Temple–Kato bounds from the top down for a particle on the 4-sphere

A particle on the unit 4-sphere has H = −∇² + V with V = cos²θ − 4 cos⁴θ (ħ²/2m = 1), where θ is the angle from a pole. E₀ < E₁ < … are its levels among functions of θ alone. Starting from a crude lower bound on E₂, enclose E₁ and then E₀.

Bounds are rounded outwards (lower ones down, upper ones up), and energy variances are rounded up. Gaps and percentages come from the rounded numbers as printed.

Here ∇²ψ = ψ″ + 3ψ′ cot θ, with weight sin³θ. With c = cos θ ∈ [−1, 1], V = c² − 4c⁴.

Without V, level n is n(n + 3). Since
  V + 3 = −4c⁴ + c² + 3 = (1 − c²)(4c² + 3) ≥ 0
min–max gives E₂ ≥ 10 − 3 = 7.

Write η for a state's mean energy and σ² for its variance. For χ = c + c³/4, (H − 3)χ = −c⁷ − 15c⁵/4 + 19c³/4 − c/2. Averaging over the normalized measure, ⟨cⁿ⁺²⟩/⟨cⁿ⟩ = (n + 1)/(n + 5) and odd moments vanish, so ⟨c²⟩ = 1/5, ⟨c⁴⟩ = 3/35, ⟨c⁶⟩ = 1/21, ⟨c⁸⟩ = 1/33, ⟨c¹⁰⟩ = 3/143, ⟨c¹²⟩ = 1/65 and ⟨c¹⁴⟩ = 1/85. Then
  ‖χ‖² = ⟨c⁶/16 + c⁴/2 + c²⟩ = 1/336 + 3/70 + 1/5 = 59/240
  (χ, (H − 3)χ) = ⟨−c¹⁰/4 − 31c⁸/16 − 41c⁶/16 + 37c⁴/8 − c²/2⟩ = −3/572 − 31/528 − 41/336 + 111/280 − 1/10 = 13267/120120
  ‖(H − 3)χ‖² = ⟨c¹⁴ + 15c¹²/2 + 73c¹⁰/16 − 277c⁸/8 + 421c⁶/16 − 19c⁴/4 + c²/4⟩ = 1/85 + 3/26 + 219/2288 − 277/264 + 421/336 − 57/140 + 1/20 = 307/4420
so η₁ = 3 + (13267/120120)/(59/240) = 203711/59059 and σ₁² = (307/4420)/(59/240) − (26534/59059)² < 0.0807. As (H − E₁)(H − 7) ≥ 0, E₁ ≥ 203711/59059 − 0.0807/(7 − 203711/59059) > 3.4265.

Now E₁ ≥ 10/3 serves in Temple's inequality for the lowest level. For ψ = 1 + c²/4, Hψ = −c⁶ − 15c⁴/4 + 7c²/2 − 1/2. With the same moments,
  ‖ψ‖² = ⟨c⁴/16 + c²/2 + 1⟩ = 3/560 + 1/10 + 1 = 619/560
  (ψ, Hψ) = ⟨−c⁸/4 − 31c⁶/16 − 23c⁴/8 + 27c²/8 − 1/2⟩ = −1/132 − 31/336 − 69/280 + 27/40 − 1/2 = −211/1232
  ‖Hψ‖² = ⟨c¹² + 15c¹⁰/2 + 113c⁸/16 − 101c⁶/4 + 16c⁴ − 7c²/2 + 1/4⟩ = 1/65 + 45/286 + 113/528 − 101/84 + 48/35 − 7/10 + 1/4 = 391/3696
so η = (−211/1232)/(619/560) = −1055/6809 and σ² = (391/3696)/(619/560) − (1055/6809)² < 0.0717. Thus E₀ ≥ −1055/6809 − 0.0717/(10/3 + 1055/6809) > −0.1755.

Since E₀ ≤ −1055/6809, also (H + 1055/6809)(H − E₁) ≥ 0, and χ gives Kato's E₁ ≤ 203711/59059 + 0.0807/(203711/59059 + 1055/6809) < 3.4717.

So −0.1755 ≤ E₀ ≤ −0.1549, a gap of 0.73% of the zero-point energy (2.84). Numerically (uncertified) E₀ ≈ −0.15843. On the same scale the lower bound misses it by 0.60%, and the upper by 0.12%. The interval 3.4265 ≤ E₁ ≤ 3.4717, around the numerical 3.44660, is 1.3% of the numerical spacing.